Two-sided bounds for a Dirac particle in a Woods–Saxon well

In the continuum in two dimensions (ħ = c = 1, unit mass), the radial Dirac equations are G′ + κG/r = (1 + E − V)F and F′ − κF/r = (1 − E + V)G, with V = −2/(1 + e^(r − 6)). Bound the lowest level above −1 for κ = −1/2, κ = −3/2 and κ = 1/2. Errors are relative to the binding energy 1 − E.

Bounds are rounded outwards (lower ones down, upper ones up). Errors come from the printed numbers.

Eliminating F shows that Q = ∫[(G′ + κG/r)²/(1 + E − V) + (1 − E + V)G²] dr vanishes on an eigenfunction. Its denominator is positive for E > −1, as V ≤ 0. Completing the square with any guess y(r) for −F/G gives Q ≥ ∫(1 + y²)(L − E)G² dr, where L = V + (1 − y² + y′ − 2κy/r)/(1 + y²). So E ≥ inf L. Since Q falls as E rises, any G with Q < 0 at a trial energy under 1 puts a level below it (Talman's minimax). Averages are taken in G². From a simple start, and with coefficients from convex optimization, each step adds the term that does best and can be rounded and proved in interval arithmetic, with near ties going to the shorter formula. A few of the others, picked by rank, are compared with it, using unrounded and uncertified optima. The tables give L at a few radii, the lower bound's error, and the time to round and prove it. Errors are measured from the middle of a validated node count's interval.

Take κ = −1/2.
1. With y = 0.1, L = V + (0.99 + 0.1/r)/1.01 ≥ −0.936, tightest at r ≈ 1.8.
2. Adding r/√(100 + r²) removes 68% of the error. That gain would be 93% as large with e^(−0.1r) and 19% with r/(0.5 + r). The constant drops out. With y = 0.8r/√(100 + r²), y′ + y/r = 0.8(200 + r²)/(100 + r²)^(3/2) and L ≥ −0.87, tightest at r ≈ 2.6.
3. Adding r/√(25 + r²) removes 59% of the error. That gain would be 95% as large with r/(25 + r²) and under 1% with e^(−2r). With y = 2.6r/√(100 + r²) − 0.94r/√(25 + r²), y′ + y/r = 2.6(200 + r²)/(100 + r²)^(3/2) − 0.94(50 + r²)/(25 + r²)^(3/2) and L ≥ −0.852, tightest at r ≈ 0 and 3.1.
4. Adding r/(25 + r²) removes 80% of the error. That gain would be 71% as large with r/√(4 + r²) and 31% with 1/(10 + r). With y = 14r/√(100 + r²) − 11.24r/√(25 + r²) + 23.117r/(25 + r²), y′ + y/r = 14(200 + r²)/(100 + r²)^(3/2) − 11.24(50 + r²)/(25 + r²)^(3/2) + 1155.85/(25 + r²)² and L ≥ −0.842, tightest at r ≈ 1.5 and 3.6.
A node count gives −0.839477 < E < −0.839476.
step | L(0.2) | L(0.96) | L(2) | L(3.2) | L(5) | error | time
1 | −0.519 | −0.904 | −0.934 | −0.874 | −0.462 | 5.2% | 20 ms
2 | −0.835 | −0.841 | −0.862 | −0.860 | −0.575 | 1.7% | 70 ms
3 | −0.850 | −0.845 | −0.844 | −0.850 | −0.684 | 0.68% | 0.2 s
4 | −0.8410 | −0.8413 | −0.8415 | −0.8411 | −0.7849 | 0.14% | 0.3 s
G = √r e^(−0.52r) has ⟨V⟩ ≈ −1.91233 and ⟨0.52²/(0.219 − V)⟩ ≈ 0.13027, whose sum is below −1.781, so E ≤ −0.781 (3.2%). G = √r e^(−0.1r²) has ⟨V⟩ ≈ −1.9388790 and ⟨(0.2r)²/(0.16149 − V)⟩ ≈ 0.1003645, whose sum is below −1.83851, so E ≤ −0.83851 (0.053%). The Schrödinger equation gives about −0.84069, rest mass included, which only the node count excludes.

Take κ = −3/2.
1. With y = 0.2, L = V + (0.96 + 0.6/r)/1.04 ≥ −0.8, tightest at r ≈ 2.8.
2. Adding r/√(100 + r²) removes 63% of the error. That gain would be 94% as large with e^(−0.1r). The constant drops out. With y = 0.9r/√(100 + r²), y′ + 3y/r = 0.9(400 + 3r²)/(100 + r²)^(3/2) and L ≥ −0.715, tightest at r ≈ 3.1.
3. Adding r/√(25 + r²) removes 56% of the error. That gain would be 94% as large with r/(25 + r²). With y = 3r/√(100 + r²) − 1.11r/√(25 + r²), y′ + 3y/r = 3(400 + 3r²)/(100 + r²)^(3/2) − 1.11(100 + 3r²)/(25 + r²)^(3/2) and L ≥ −0.687, tightest at r ≈ 3.6.
A node count gives −0.66502 < E < −0.66501.
step | L(0.9) | L(1.8) | L(2.8) | L(3.9) | L(5) | error | time
1 | −0.42 | −0.73 | −0.79 | −0.71 | −0.42 | 8.1% | 30 ms
2 | −0.645 | −0.677 | −0.711 | −0.682 | −0.478 | 3.0% | 70 ms
3 | −0.674 | −0.666 | −0.675 | −0.683 | −0.576 | 1.3% | 0.1 s
G = r^(3/2) e^(−0.75r) has ⟨V⟩ ≈ −1.85698 and ⟨0.75²/(0.399 − V)⟩ ≈ 0.25534, whose sum is below −1.601, so E ≤ −0.601 (3.8%). G = r^(3/2) e^(−0.117r²) has ⟨V⟩ ≈ −1.885807 and ⟨(0.234r)²/(0.3364 − V)⟩ ≈ 0.222129, whose sum is below −1.6636, so E ≤ −0.6636 (0.085%).

Take κ = 1/2.
1. With y = −0.9/r + 0.2, y′ − y/r = 1.8/r² − 0.2/r and L ≥ −0.8, tightest at r ≈ 2.8.
2. Adding r/√(100 + r²) removes 78% of the error. That gain would be 99% as large with e^(−0.1r). With y = −0.7/r − 0.2 + 1.43r/√(100 + r²), y′ − y/r = 1.4/r² + 0.2/r − 1.43r²/(100 + r²)^(3/2) and L ≥ −0.704, tightest at r ≈ 1.2 and 3.5.
3. Adding r e^(−r) removes 63% of the error. That gain would be 97% as large with r/√(25 + r²). With y = −0.7/r − 0.6 + 2.453r/√(100 + r²) + 0.755r e^(−r), y′ − y/r = 1.4/r² + 0.6/r − 2.453r²/(100 + r²)^(3/2) − 0.755r e^(−r) and L ≥ −0.6873, tightest at r ≈ 0.53, 2.1 and 3.9.
A node count gives −0.67741 < E < −0.67740.
step | L(0.5) | L(1.6) | L(2.7) | L(3.9) | L(5) | error | time
1 | −0.52 | −0.70 | −0.79 | −0.72 | −0.43 | 7.3% | 70 ms
2 | −0.594 | −0.694 | −0.689 | −0.697 | −0.562 | 1.6% | 0.2 s
3 | −0.6865 | −0.6820 | −0.6831 | −0.6872 | −0.6243 | 0.59% | 0.3 s
G = r^(3/2) e^(−0.73r) has ⟨V⟩ ≈ −1.84530 and ⟨(2/r − 0.73)²/(0.385 − V)⟩ ≈ 0.22980, whose sum is below −1.615, so E ≤ −0.615 (3.7%). G = r^(3/2) e^(−0.114r²) has ⟨V⟩ ≈ −1.881068 and ⟨(2/r − 0.228r)²/(0.3239 − V)⟩ ≈ 0.204949, whose sum is below −1.6761, so E ≤ −0.6761 (0.078%).

Without the node counts, the best bounds above put E(−3/2) − E(−1/2) between 0.151 and 0.179, and E(1/2) − E(−3/2) between −0.024 and 0.011, which leaves the sign of this spin–orbit splitting open.